Certified correlations of the spin-½ Ising chain with a field along z, a field along x and a three-spin term

Each site n ∈ ℤ has a spin Sₙ of length ½ (ħ = 1), and

H = Σₙ [−SˣₙSˣₙ₊₁ − Sᶻₙ − Sˣₙ + 2 (SˣₙSᶻₙ₊₁Sˣₙ₊₂ + SʸₙSᶻₙ₊₁Sʸₙ₊₂)].

Bound the mean of O = Sˣₙ, averaged over n, in every ground state, and then other correlations.

Bounds are rounded outwards (lower ones down, upper ones up). Widths come from the printed bounds.

The spectrum of O runs from −0.5 to 0.5. A matrix-product state of bond dimension χ = 32 has energy at most U = −0.8198 per site. A ground state of H is a trial state for H + tΣₙO, so if that operator's energy is at least L(t), then t⟨O⟩ ≥ L(t) − U.

For t = 0.25, that operator is the sum of the translates of

K = −0.3 Sˣ₁Sˣ₂ − 0.4 Sˣ₂Sˣ₃ − 0.3 Sˣ₃Sˣ₄ − 0.1 Sᶻ₁ − 0.4 Sᶻ₂ − 0.4 Sᶻ₃ − 0.1 Sᶻ₄ − 0.2 Sˣ₁ − 0.175 Sˣ₂ − 0.175 Sˣ₃ − 0.2 Sˣ₄ + Sˣ₁Sᶻ₂Sˣ₃ + Sʸ₁Sᶻ₂Sʸ₃ + Sˣ₂Sᶻ₃Sˣ₄ + Sʸ₂Sᶻ₃Sʸ₄.

The lowest of the 16 levels of K is −0.7460. So ⟨O⟩ ≥ (−0.746 + 0.8198)/0.25 ≥ 0.295.

For t = −0.5, take

K = −0.5 Sˣ₁Sˣ₂ − 0.5 Sˣ₃Sˣ₄ − 0.5 Sᶻ₂ − 0.5 Sᶻ₃ − 0.75 Sˣ₂ − 0.75 Sˣ₃ + Sˣ₁Sᶻ₂Sˣ₃ + Sʸ₁Sᶻ₂Sʸ₃ + Sˣ₂Sᶻ₃Sˣ₄ + Sʸ₂Sᶻ₃Sʸ₄.

The lowest of the 16 levels of K is −1.0543. So ⟨O⟩ ≤ (−1.055 + 0.8198)/(−0.5) ≤ 0.471.

Averaged over translations, any state's density matrix on S₁…S₆ has equal marginals on its first and last five spins. Minimizing the energy over all such matrices, at round values of t picked with hindsight from the optimization below, gives:

t | L(t) | ⟨O⟩
−0.2 | −0.9081 | ≤ 0.442
−0.1 | −0.8639 | ≤ 0.441
−0.05 | −0.8423 | ≤ 0.450
0.05 | −0.8003 | ≥ 0.390
0.1 | −0.7801 | ≥ 0.397
0.2 | −0.7415 | ≥ 0.391

With t optimized for each side, and shown rounded, the interval closes as follows. Each row rests on separate certificates, which are not printed. Widths are fractions of the operator's spectral range.

cluster | L(0) | best t (lower, upper) | ⟨O⟩ | width | time
S₁S₂S₃ | −0.850 | 0.3854, −1.4 | 0.273 to 0.483 | 21% | 0.05 s
S₁…S₄ | −0.8257 | 0.199, −0.32 | 0.357 to 0.454 | 9.7% | 0.05 s
S₁…S₅ | −0.8220 | 0.13, −0.178 | 0.385 to 0.444 | 5.9% | 0.08 s
S₁…S₆ | −0.8211 | 0.10, −0.13 | 0.397 to 0.441 | 4.4% | 0.5 s

Without any U, S₁…S₆ allows −0.5 to 0.5; with U = −0.786 (χ = 1), 0.278 to 0.494; with U = −0.8122 (χ = 2), 0.355 to 0.468.

The same method bounds other means. The last two columns, from the density matrix that gives L(0) and from the trial state, are uncertified.

operator | spectral range | proved on S₁…S₆ | width | at L(0) | trial state
SˣₙSˣₙ₊₁ | 0.5 | 0.194 to 0.217 | 4.6% | 0.206 | 0.208
Sᶻₙ | 1 | 0.165 to 0.226 | 6.1% | 0.196 | 0.195
Sˣₙ | 1 | 0.397 to 0.441 | 4.4% | 0.420 | 0.424
SˣₙSᶻₙ₊₁Sˣₙ₊₂ + SʸₙSᶻₙ₊₁Sʸₙ₊₂ | 0.5 | −0.010 to 0.010 | 4.0% | 0.0004 | 0.003
SᶻₙSᶻₙ₊₁ | 0.5 | 0.058 to 0.089 | 6.2% | 0.074 | 0.073
SʸₙSʸₙ₊₁ | 0.5 | −0.055 to −0.033 | 4.4% | −0.045 | −0.042
SˣₙSˣₙ₊₂ | 0.5 | 0.171 to 0.204 | 6.6% | 0.188 | 0.191
SᶻₙSᶻₙ₊₂ | 0.5 | 0.027 to 0.059 | 6.4% | 0.043 | 0.045
SʸₙSʸₙ₊₂ | 0.5 | −0.021 to −0.0008 | 4.0% | −0.010 | −0.010

The sign of ⟨SˣₙSᶻₙ₊₁Sˣₙ₊₂ + SʸₙSᶻₙ₊₁Sʸₙ₊₂⟩ stays open.